Barta's rule for the t–J model on the complete graph of five sites

The bonds ⟨ij⟩ are 1–2, 1–3, 1–4, 1–5, 2–3, 2–4, 2–5, 3–4, 3–5, 4–5. N electrons, at most one to a site, hop with amplitude −t and interact by Σ J(Sᵢ·Sⱼ − nᵢnⱼ/4). Does Barta's rule, that E₀ ≥ min Hψ/ψ for positive ψ, apply to the lowest level E₀ of the sector named? Enclose that level.
  (a) N = 4; t = 3; J = 1; Sᶻ = 0; even under the site swap (1 2)(3 4), even under the site swap (1 3)(2 4) and even under ↑ ↔ ↓
  (b) N = 4; t = 3; J = 4; Sᶻ = 0; even under the site swap (1 2)(3 4), even under the site swap (1 3)(2 4) and even under ↑ ↔ ↓
  (c) N = 4; t = 1; J = 2; Sᶻ = 0; even under the site swap (1 2)(3 4), even under the site swap (1 3)(2 4) and even under ↑ ↔ ↓

Bounds are rounded outwards (lower ones down, upper ones up).

(a) Label an empty site 0, and order the creation operators by site, ↑ before ↓. A symmetry relabels them, and reordering gives a sign. The amplitudes (with their weights) are ψ₁ on ↑↑↓↓0 (2), ψ₂ on ↑↑↓0↓ (8), ψ₃ on ↑↓↑↓0 (2), ψ₄ on ↑↓↑0↓ (8), ψ₅ on ↑↓↓↑0 (2), ψ₆ on ↑↓↓0↑ (8). The weight w counts the configurations that share an amplitude, up to a sign. H is symmetric for the squared norm Σ wψ², and ⟨H⟩ = Σ wψ(Hψ)/Σ wψ². Now
  (Hψ)₁ = −2ψ₁ − 12ψ₂ + ψ₃ + ψ₅
  (Hψ)₂ = −3ψ₁ + ψ₂ + 4ψ₄ + 4ψ₆
  (Hψ)₃ = ψ₁ − 2ψ₃ − 12ψ₄ + ψ₅
  (Hψ)₄ = 4ψ₂ − 3ψ₃ + ψ₄ + 4ψ₆
  (Hψ)₅ = ψ₁ + ψ₃ − 2ψ₅ − 12ψ₆
  (Hψ)₆ = 4ψ₂ + 4ψ₄ − 3ψ₅ + ψ₆
The rule needs every off-diagonal element of H to be negative or zero. Around ψ₃ → ψ₁ → ψ₅ → ψ₃ the elements are 1, 1, 1. An odd number are positive, and changing the signs of amplitudes keeps the elements' product. So they cannot all be made negative, and the rule does not apply.

For an upper bound, ψ = (6, 3, −4, −2, −2, −1) has Hψ = (−54, −27, 36, 18, 18, 9) and ⟨H⟩ = (−648 − 648 − 288 − 288 − 72 − 72)/(72 + 72 + 32 + 32 + 8 + 8) = −9. Yet (3, 1, 3, 1, 3, 1) goes to (−12, 0, −12, 0, −12, 0), from which the rule would give the false E₀ ≥ −4.

Making every off-diagonal element negative can only lower E₀, as replacing ψ by |ψ| shows, and then the rule holds. That matrix maps (11, 7, 11, 7, 11, 7) to (−128, −82, −128, −82, −128, −82), so E₀ ≥ −82/7 ≥ −11.7143. Completing squares keeps the signs:
  ⟨ψ|H + 9|ψ⟩ = (2/7)(7ψ₁ − 12ψ₂ + ψ₃ + ψ₅)² + (3/14)(2ψ₂ + 8ψ₃ − 14ψ₄ + ψ₅)² + (1/6)(2ψ₂ + 2ψ₄ + 9ψ₅ − 16ψ₆)² + (112/3)(ψ₂ + ψ₄ + ψ₆)² ≥ 0,
so E₀ ≥ −9. The bounds meet, so E₀ = −9.

(b) Now
  (Hψ)₁ = −8ψ₁ − 12ψ₂ + 4ψ₃ + 4ψ₅
  (Hψ)₂ = −3ψ₁ − 5ψ₂ + 7ψ₄ + 7ψ₆
  (Hψ)₃ = 4ψ₁ − 8ψ₃ − 12ψ₄ + 4ψ₅
  (Hψ)₄ = 7ψ₂ − 3ψ₃ − 5ψ₄ + 7ψ₆
  (Hψ)₅ = 4ψ₁ + 4ψ₃ − 8ψ₅ − 12ψ₆
  (Hψ)₆ = 7ψ₂ + 7ψ₄ − 3ψ₅ − 5ψ₆
Around ψ₃ → ψ₁ → ψ₅ → ψ₃ the elements are 4, 4, 4, so again the rule does not apply.

For an upper bound, ψ = (0, 0, 2, 1, −2, −1) has Hψ = (0, 0, −36, −18, 36, 18) and ⟨H⟩ = (−144 − 144 − 144 − 144)/(8 + 8 + 8 + 8) = −18. Yet (3, 1, 3, 1, 3, 1) goes to (−12, 0, −12, 0, −12, 0), from which the rule would give the false E₀ ≥ −4.

With its off-diagonal elements made negative, H maps (11, 7, 11, 7, 11, 7) to (−260, −166, −260, −166, −260, −166), so E₀ ≥ −166/7 ≥ −23.7143. Better,
  ⟨ψ|H + 18|ψ⟩ = (4/5)(5ψ₁ − 6ψ₂ + 2ψ₃ + 2ψ₅)² + (12/35)(4ψ₂ + 7ψ₃ − 10ψ₄ + 2ψ₅)² + (4/21)(4ψ₂ + 4ψ₄ + 9ψ₅ − 14ψ₆)² + (200/3)(ψ₂ + ψ₄ + ψ₆)² ≥ 0,
so E₀ ≥ −18. The bounds meet, so E₀ = −18.

(c) Now
  (Hψ)₁ = −4ψ₁ − 4ψ₂ + 2ψ₃ + 2ψ₅
  (Hψ)₂ = −ψ₁ − 3ψ₂ + 3ψ₄ + 3ψ₆
  (Hψ)₃ = 2ψ₁ − 4ψ₃ − 4ψ₄ + 2ψ₅
  (Hψ)₄ = 3ψ₂ − ψ₃ − 3ψ₄ + 3ψ₆
  (Hψ)₅ = 2ψ₁ + 2ψ₃ − 4ψ₅ − 4ψ₆
  (Hψ)₆ = 3ψ₂ + 3ψ₄ − ψ₅ − 3ψ₆
Around ψ₃ → ψ₁ → ψ₅ → ψ₃ the elements are 2, 2, 2, so again the rule does not apply.

For an upper bound, ψ = (0, 0, −2, −1, 2, 1) has Hψ = (0, 0, 16, 8, −16, −8) and ⟨H⟩ = (−64 − 64 − 64 − 64)/(8 + 8 + 8 + 8) = −8. Yet (3, 1, 3, 1, 3, 1) goes to (−4, 0, −4, 0, −4, 0), from which the rule would give the false E₀ ≥ −4/3.

With its off-diagonal elements made negative, H maps (11, 7, 11, 7, 11, 7) to (−116, −74, −116, −74, −116, −74), so E₀ ≥ −74/7 ≥ −10.5715. Better,
  ⟨ψ|H + 8|ψ⟩ = 2(2ψ₁ − 2ψ₂ + ψ₃ + ψ₅)² + (2/3)(2ψ₂ + 3ψ₃ − 4ψ₄ + ψ₅)² + (4/3)(ψ₂ + ψ₄ + 2ψ₅ − 3ψ₆)² + 28(ψ₂ + ψ₄ + ψ₆)² ≥ 0,
so E₀ ≥ −8. The bounds meet, so E₀ = −8.